Enclosing the natural occupation numbers of 1,3,5-triazine

1,3,5-Triazine, C₃H₃N₃, is the planar ring N–CH–N–CH–N–CH, numbered 1 to 6 in that order. The ring atoms lie on a circle in the yz plane, with z pointing from its centre to N1 and numbers increasing from +z towards +y, and outside bonds are radial. Its bonds, and their symmetric copies, are N1–C2 = 1.33 and C–H = 1.09 Å. Ĥ is the Coulomb Hamiltonian of 6 π electrons (36 more are frozen) in 6 orbitals: π₁² π₂² π₃² of Hartree–Fock (RHF) in cc-pVDZ, and the 3 virtual π combinations closest to the STO-3G space. Its rounded integrals define a finite-basis problem, not the continuum one. Energies are in mEh, with totals counted from E(RHF) = −278.705 Eh. The Fock levels are π₁ −603, π₂ −428, π₃ −428, π₄ 182, π₅ 182 and π₆ 414. Percentages are uncertified weights of vectors in excitations i → a of the RHF determinant (only the largest are listed).

ψ is the lowest of 95 ¹A₁ states (in C₂v), and n₁ ≥ … ≥ n₆ are the eigenvalues of its spin-summed one-electron density matrix. Given sharp floors L under its energy and β under the next level, bound them from the energies E and occupations of trial states φ: Ritz vectors in the Hartree–Fock determinant's Krylov spaces. Bounds are rounded outwards. Widths are taken from the printed bounds; other table entries, intermediate steps and diagnostics use unrounded values.

As an exception, sums of occupations come from their rounded bounds. The margin (±) from Weyl's inequality is rounded up.

The second ¹A₁ level (26% π₁ → π₅), rounded down, is β = 316. A verified Cholesky factorization of Ĥ − β plus a rank-one term proves that only ψ lies below it (this step needs the whole matrix, and is not timed below). A converged Temple bound gives L ≈ −74.655. By Eckart, the angle between φ and ψ has sin²θ ≤ (E − L)/(β − L). Half of any orbital's occupation is a probability, sin²α, and no measurement separates two states by more than their angle, so α moves by at most θ. By min–max this holds for each n_k.

Krylov 4 lies 0.70513 above L, so θ ≤ arcsin √(0.70513/390.655) ≈ 0.04250. Its n₄ = 0.0808 has α = 0.2023, so ψ's lies between 2 sin²(0.2023 − θ) and 2 sin²(0.2023 + θ), in [0.050, 0.118]. Its n₃ = 1.9196 has α = 1.3689, so ψ's lies between 2 sin²(1.3689 − θ) and 2 sin²(1.3689 + θ), in [1.882, 1.950]. Weyl's inequality with the trace distance gives only n₄ = 0.0808 ± 0.0850, which does not even prove it positive. The last column divides by the uncertified true n₄ = 0.0832.
φ | dimension | ms to find φ | E − L | θ ≤ | true θ (uncertified) | n₃ of φ | of ψ | n₄ of φ | of ψ | width/n₄
RHF | 1 | <0.1 | 74.7 | 0.453 | 0.32 | 2 | [1.617, 2] | 0 | [0, 0.383] | 4.6
Krylov 2 | 2 | 0.3 | 12.6 | 0.181 | 0.14 | 1.9549 | [1.788, 2] | 0.0444 | [0, 0.211] | 2.5
Krylov 4 | 4 | 0.6 | 0.705 | 0.0425 | 0.033 | 1.9196 | [1.882, 1.950] | 0.0808 | [0.050, 0.118] | 0.82
Krylov 6 | 6 | 0.8 | 0.0507 | 0.0114 | 0.0094 | 1.9167 | [1.907, 1.926] | 0.0835 | [0.074, 0.093] | 0.23
Krylov 8 | 8 | 1 | 0.000724 | 0.00137 | 0.00082 | 1.9171 | [1.9160, 1.9182] | 0.0832 | [0.0821, 0.0844] | 0.028

With Krylov 8's θ ≤ 0.00137:
occupation | φ's natural orbital | in φ | α | in ψ
n₁ | 100% π₁ | 1.9625 | 1.4334 | [1.9617, 1.9633]
n₂, n₃ | degenerate | 1.9171 | 1.3658 | [1.9160, 1.9182]
n₄, n₅ | degenerate | 0.0832 | 0.2054 | [0.0821, 0.0844]
n₆ | 100% π₆ | 0.0369 | 0.1362 | [0.0361, 0.0377]

The weak occupations, from n₄ on, add up to [0.2003, 0.2065], while 6 less the others gives [0.2003, 0.2063]. Between 0.02 and 1.98, a common rule for choosing active orbitals, lie n₁ to n₆, and provably no others. Lowering L by 0.1 would widen n₄ to [0.070, 0.097], by 1 to [0.047, 0.129] and by 10 to [0.004, 0.254].